Building Bazley's bound for ¹A₁, ³B₂ and ¹B₂ in Be₂H⁷⁺ (isosceles triangle with apex angle 90°, R = 1.5 bohr)

Two electrons move in the continuum around fixed nuclei: Be(1) and Be(2) are each a distance R from H, at an angle of 90°, where R = 1.5. In atomic units Ĥ = h₁ + h₂ + 1/r₁₂, with h = −∇²/2 − 4/r_Be(1) − 1/r_H − 4/r_Be(2). Energies omit the nuclear repulsion, 2·4/1.5 + 16/2.1213 ≈ 12.876. The point group is C2v, with Be(1) at (0, 1.06, −0.12), H at (0, 0, 0.94) and Be(2) at (0, −1.06, −0.12). In each of the sectors ¹A₁ (totally symmetric), ³B₂ (transforming like y) and ¹B₂, the levels are E₀ ≤ E₁ ≤ …, with each multiplet counted once. Which configurations carry the lower bound on E₀?

Bounds are rounded outwards (lower ones down, upper ones up), and M's diagonal is rounded up with a margin. Gaps and percentages come from the printed numbers.

The states of h below −2.56 are counted by the eigenvalues above 1 of its Birman–Schwinger kernel. Expanding that in 1518 Sturmians, with a bound on the rest, shows that eigenvalue number 18 is at most 0.968, so there are only 17: 8×a₁ + 4×b₂ + 4×b₁ + a₂. Gaussian orbitals |i⟩ approximate those, and 3×b₂ + a₂ + 4×a₁ + b₁ more, marked °, allow for correlation. Bounds on their residuals prove h ≥ Σ eᵢ|i⟩⟨i| − 2.56(1 − P), where P projects on all 26. These are the main ones used below, with their radius about the centre of charge, their mean inverse distance from each kind of centre (which shows where they sit) and their e:

orbital | √⟨r²⟩ | ⟨1/r_Be(1)⟩ | ⟨1/r_H⟩ | e
1a₁ | 1.13 | 2.21 | 0.68 | −10.596
1b₂ | 1.14 | 2.25 | 0.67 | −10.548
2a₁ | 1.00 | 0.92 | 1.30 | −5.752
3a₁ | 1.30 | 0.80 | 0.82 | −4.861
4a₁ | 1.9 | 0.72 | 0.54 | −3.999
3b₂ | 2.0 | 0.75 | 0.48 | −3.823
4b₂ | 1.5 | 0.91 | 0.65 | −3.422
9a₁° | 1.8 | 1.21 | 0.59 | −1.853
6b₂° | 1.8 | 1.07 | 0.59 | −1.730
7b₂° | 1.6 | 1.93 | 0.58 | −1.379
12a₁° | 1.5 | 1.99 | 0.64 | −0.419

Without repulsion a configuration has its bare energy, the sum of its e. A state with an electron outside P is only known to lie above −10.596 − 2.56 = −13.156, a ceiling on every bound from these orbitals. Bazley's projection restores part of the repulsion: by Cauchy–Schwarz, 1/r₁₂ is at least the operator that is (Q r₁₂ Q)⁻¹ on a set Q of configurations and 0 elsewhere, so that replacement lowers every level. A bound is set either by an eigenvalue of the matrix inside Q or by something left outside. Q starts from the lowest configuration. Each later step adds the lowest one outside if that holds the bound down, and otherwise the one that gains most at that step. The first few give a certificate: with their bare energies D on a diagonal and a rounded matrix M ≥ Q r₁₂ Q, completing squares in D + M⁻¹ − x leaves as many negative ones as there are eigenvalues below x. That is done with the exact M⁻¹ and shown rounded, without terms under 0.0005, and rounding M and x can leave it a little below the table's row for the same configurations. The conclusions use each table's last row, and not these short certificates.

¹A₁ has 12·13/2 (a₁⊗a₁) + 7·8/2 (b₂⊗b₂) + 5·6/2 (b₁⊗b₁) + 2·3/2 (a₂⊗a₂) = 124 configurations. From above, 128 correlated Gaussians give −20.6549, which leaves 0.5371 to recover from bare (1a₁)².

added to Q | its bare energy | bound set by | E₀ ≥ | recovered
(1a₁)² | −10.596 − 10.596 = −21.192 | (1b₂)² | −21.096 | 17.9%
(1b₂)² | −10.548 − 10.548 = −21.096 | Q's matrix | −20.678 | 95.7%
1a₁ 2a₁ | −10.596 − 5.752 = −16.348 | Q's matrix | −20.675 | 96.3%
1a₁ 4a₁ | −10.596 − 3.999 = −14.595 | Q's matrix | −20.673 | 96.6%
1a₁ 9a₁° | −10.596 − 1.853 = −12.449 | Q's matrix | −20.670 | 97.2%
1a₁ 3a₁ | −10.596 − 4.861 = −15.457 | Q's matrix | −20.669 | 97.4%
1b₂ 4b₂ | −10.548 − 3.422 = −13.970 | Q's matrix | −20.668 | 97.6%
all 124 |  | Q's matrix | −20.665 | 98.1%

For the first three, with x = −20.676:

rows of M | rows of M⁻¹, to four decimals | diagonal of D + M⁻¹ − x
1.342  −0.793  0.033 | 1.1485  0.6854  0.0653 | 0.6325
−0.793  1.347  −0.190 | 0.6854  1.1657  0.1406 | 0.7457
0.033  −0.190  1.414 | 0.0653  0.1406  0.7246 | 5.0526

The quadratic form is about 5.053(v₃ + 0.013v₁ + 0.028v₂)² + 0.742(v₂ + 0.921v₁)² + 0.0018v₁². Outside Q nothing is below 1a₁ 3a₁ at −15.457, so E₀ ≥ −20.676, against the table's −20.675. Ignoring everything outside Q, (1a₁)² alone, with its own ⟨r₁₂⟩, would give the false −21.192 + 1/1.340 ≈ −20.446. Using only M's diagonal would give −20.447, which is 0.2079 above the upper bound.

³B₂ has 12·7 (a₁⊗b₂) + 5·2 (b₁⊗a₂) = 94 configurations. From above, 128 correlated Gaussians give −20.6534, which leaves 0.4906 to recover from bare 1a₁ 1b₂.

added to Q | its bare energy | bound set by | E₀ ≥ | recovered
1a₁ 1b₂ | −10.596 − 10.548 = −21.144 | Q's matrix | −20.676 | 95.4%
1b₂ 2a₁ | −10.548 − 5.752 = −16.300 | Q's matrix | −20.673 | 96.0%
1b₂ 4a₁ | −10.548 − 3.999 = −14.547 | Q's matrix | −20.671 | 96.4%
1b₂ 9a₁° | −10.548 − 1.853 = −12.401 | Q's matrix | −20.669 | 96.8%
1b₂ 3a₁ | −10.548 − 4.861 = −15.409 | Q's matrix | −20.668 | 97.0%
1a₁ 6b₂° | −10.596 − 1.730 = −12.326 | Q's matrix | −20.667 | 97.2%
1a₁ 3b₂ | −10.596 − 3.823 = −14.419 | Q's matrix | −20.666 | 97.4%
all 94 |  | Q's matrix | −20.664 | 97.8%

For the first three, with x = −20.672:

rows of M | rows of M⁻¹, to four decimals | diagonal of D + M⁻¹ − x
2.138  −0.156  −0.137 | 0.4737  0.0520  0.0339 | 0.0017
−0.156  1.469  −0.075 | 0.0520  0.6877  0.0289 | 5.0597
−0.137  −0.075  2.030 | 0.0339  0.0289  0.4960 | 6.6210

The quadratic form is about 6.621(v₃ + 0.005v₁ + 0.004v₂)² + 5.060(v₂ + 0.010v₁)² + 0.0010v₁². Outside Q nothing is below 1b₂ 3a₁ at −15.409, so E₀ ≥ −20.672, against the table's −20.671.

¹B₂ has 12·7 (a₁⊗b₂) + 5·2 (b₁⊗a₂) = 94 configurations. From above, 128 correlated Gaussians give −18.8067, which leaves 2.3373 to recover from bare 1a₁ 1b₂.

added to Q | its bare energy | bound set by | E₀ ≥ | recovered
1a₁ 1b₂ | −10.596 − 10.548 = −21.144 | Q's matrix | −19.327 | 77.7%
1b₂ 2a₁ | −10.548 − 5.752 = −16.300 | Q's matrix | −19.302 | 78.8%
1a₁ 7b₂° | −10.596 − 1.379 = −11.975 | Q's matrix | −19.286 | 79.5%
1b₂ 12a₁° | −10.548 − 0.419 = −10.967 | Q's matrix | −19.263 | 80.5%
1a₁ 4b₂ | −10.596 − 3.422 = −14.018 | Q's matrix | −19.237 | 81.6%
1a₁ 3b₂ | −10.596 − 3.823 = −14.419 | Q's matrix | −19.221 | 82.3%
1b₂ 4a₁ | −10.548 − 3.999 = −14.547 | Q's matrix | −19.197 | 83.3%
all 94 |  | Q's matrix | −19.044 | 89.8%

For the first three, with x = −19.289:

rows of M | rows of M⁻¹, to four decimals | diagonal of D + M⁻¹ − x
0.551  −0.112  −0.091 | 1.8633  0.1523  0.1057 | 0.0083
−0.112  1.416  −0.066 | 0.1523  0.7199  0.0361 | 3.7089
−0.091  −0.066  1.700 | 0.1057  0.0361  0.5953 | 7.9093

The quadratic form is about 7.909(v₃ + 0.013v₁ + 0.005v₂)² + 3.709(v₂ + 0.041v₁)² + 0.0007v₁². Outside Q nothing is below 1b₂ 3a₁ at −15.409, so E₀ ≥ −19.289, against the table's −19.286.

Taking out of the full Q every configuration with an orbital of one symmetry lowers the bounds by:

orbitals | ¹A₁ | ³B₂ | ¹B₂
a₁ | 0.527 (to bare (1a₁)²) | 0.480 (to bare 1a₁ 1b₂) | 2.100 (to bare 1a₁ 1b₂)
b₂ | 0.431 (to bare (1b₂)²) | 0.480 (to bare 1a₁ 1b₂) | 2.100 (to bare 1a₁ 1b₂)
b₁ | 0.001 | under 0.001 | 0.021
a₂ | under 0.001 | under 0.001 | 0.021

The full bounds took 20 s. In the vector that attains each (uncertified), the slack comes from the projected repulsion and from replacing h by e. Those two parts reach from the unrounded bound up to that vector's own true energy, and so need not add up to the gap to the Gaussians' upper bound. That gap is also given relative to the ionization energy (the ion's ground energy, from a separate trial function, less this level's upper bound: −10.591 + 20.654 = 10.063 for ¹A₁, −10.591 + 20.653 = 10.062 for ³B₂, −10.591 + 18.806 = 8.215 for ¹B₂).

sector | leading weights | true − projected repulsion | ⟨h₁ + h₂⟩ − bare | gap
¹A₁ | (1a₁)² 0.533, (1b₂)² 0.466 | 0.4817 − 0.4812 = 0.0005 | 0.0096 | 0.0101 (0.10%)
³B₂ | 1a₁ 1b₂ 0.999 | 0.4799 − 0.4796 = 0.0003 | 0.0096 | 0.0106 (0.11%)
¹B₂ | 1a₁ 1b₂ 0.988, 1b₂ 2a₁ 0.0041 | 2.2644 − 2.0217 = 0.2427 | 0.0191 | 0.2373 (2.9%)